Three bosons in a double well, in one dimension

Three bosons (ħ = m = 1) move in the continuum on the whole line, in the potential v(x) = −6 exp(−(x + 1.25)²) − 5 exp(−(x − 1.25)²). They have the Gaussian repulsion w(r) = 4 exp(−4r²). E is the lowest level, and E′ the second level.

Bounds, including those on v, orbital energies and Onsager's cost, are rounded outwards (lower ones down, upper ones up). Gaps come from the printed numbers.

Cutting the line at ±8 with Neumann conditions can only lower E, and v ≥ −0.001 outside. With one, two or three particles out there, their repulsion dropped and the rest bounded as below, the energy is at least −8.199 − 0.001 = −8.200, −4.513 − 2 × 0.001 = −4.515 or −3 × 0.001 = −0.003. So a lower bound for |x| < 8 holds on the whole line, up to −8.200.

Inside the cuts, orbitals 1 to 5 have energies of at least −4.513, −3.678, −2.110, −1.220, −0.189. Dropping w gives E ≥ −3 × 4.513 = −13.539.

Onsager: w is positive definite, so the three particles with countercharges 0.8 and 0.5 at −1.25 and 1.25 have energy ≥ 0, self-terms included. In place of their repulsion, v gains 0.8w(|x + 1.25|) + 0.5w(|x − 1.25|), at a cost of ½(3 + 0.8² + 0.5²)w(0) + 0.4w(2.5) ≤ 7.781. The new levels inside the cuts give E ≥ −3 × 2.852 − 7.781 = −16.337, worse than dropping w.

A preliminary trial state gives E ≤ −11.03. Bazley's inequality w ≥ P[P(w + c)⁻¹P]⁻¹P − c holds for any projection P and shift c > 0. If P keeps the orbital products with energy under the cutoff −11.03 + 3c, all others stay at or above −11.03, and a finite matrix gives the bound. Projected singly, the pairs in the orbitals (1,1,1), even or odd under exchange, would trade means for harmonic means:
pair | number | ⟨w⟩ | 1/⟨1/(w + 0.5)⟩ − 0.5
(1,1) even | 3 | 1.944 | 0.892
First order is about −13.539 + 3 × 1.944 ≈ −7.707. The cutoff −9.53 keeps seven states and gives −11.795. The best trial state's main configurations in the first eight orbitals have these uncertified weights.
orbitals | energy | in that matrix's lowest state | in the best trial state
(1,1,2) | −2 × 4.513 − 3.678 = −12.704 | 0.9156 | 0.8654
(1,1,1) | −3 × 4.513 = −13.539 | 0.0755 | 0.0406
(1,2,2) | −4.513 − 2 × 3.678 = −11.869 | 0.0048 | 0.0211
(1,2,5) | −4.513 − 3.678 − 0.189 = −8.380 | left out | 0.0194
(2,3,3) | −3.678 − 2 × 2.110 = −7.898 | left out | 0.0119
(1,2,4) | −4.513 − 3.678 − 1.220 = −9.411 | left out | 0.0051
(2,3,4) | −3.678 − 2.110 − 1.220 = −7.008 | left out | 0.0048
all others | – | 0.0041 | 0.0317

Rayleigh–Ritz with walls at ±8 gives upper bounds, and gaps are relative to w's effect, 2.46.
c | cutoff | Neumann states | lower | upper | gap | time
0.5 | −9.53 | 7 | −11.80 | −10.76 | 42% | 20 ms
1 | −8.03 | 20 | −11.47 | −10.87 | 24% | 30 ms
2 | −5.03 | 72 | −11.22 | −11.03 | 7.7% | 40 ms
3 | −2.03 | 216 | −11.142 | −11.065 | 3.1% | 50 ms
5 | 3.97 | 919 | −11.100 | −11.081 | 0.77% | 0.38 s
So −11.100 ≤ E ≤ −11.081. Removing particles in turn leaves two particles in [−8.19874, −8.19872], costing 2.88226 to 2.90128, then one particle in [−4.51281, −4.51280], costing 3.68591 to 3.68594.

The same method encloses the other states.
state | bound without w (inside the cuts) | main orbitals and weight | lower | upper | minus E
second level | −12.704 | (1,2,2), 88% | −10.260 | −10.241 | [0.821, 0.859]
third level | −11.869 | (1,1,1), 45% | −9.211 | −9.181 | [1.870, 1.919]

Other repulsions give:
w | E | E′ − E
0.4 exp(−4r²) | [−12.9789, −12.9771] | [0.4896, 0.4943]
exp(−4r²) | [−12.352, −12.333] | [0.285, 0.331]
2 exp(−4r²) | [−11.859, −11.821] | [0.791, 0.876]
6 exp(−4r²) | [−10.590, −10.507] | [0.758, 0.926]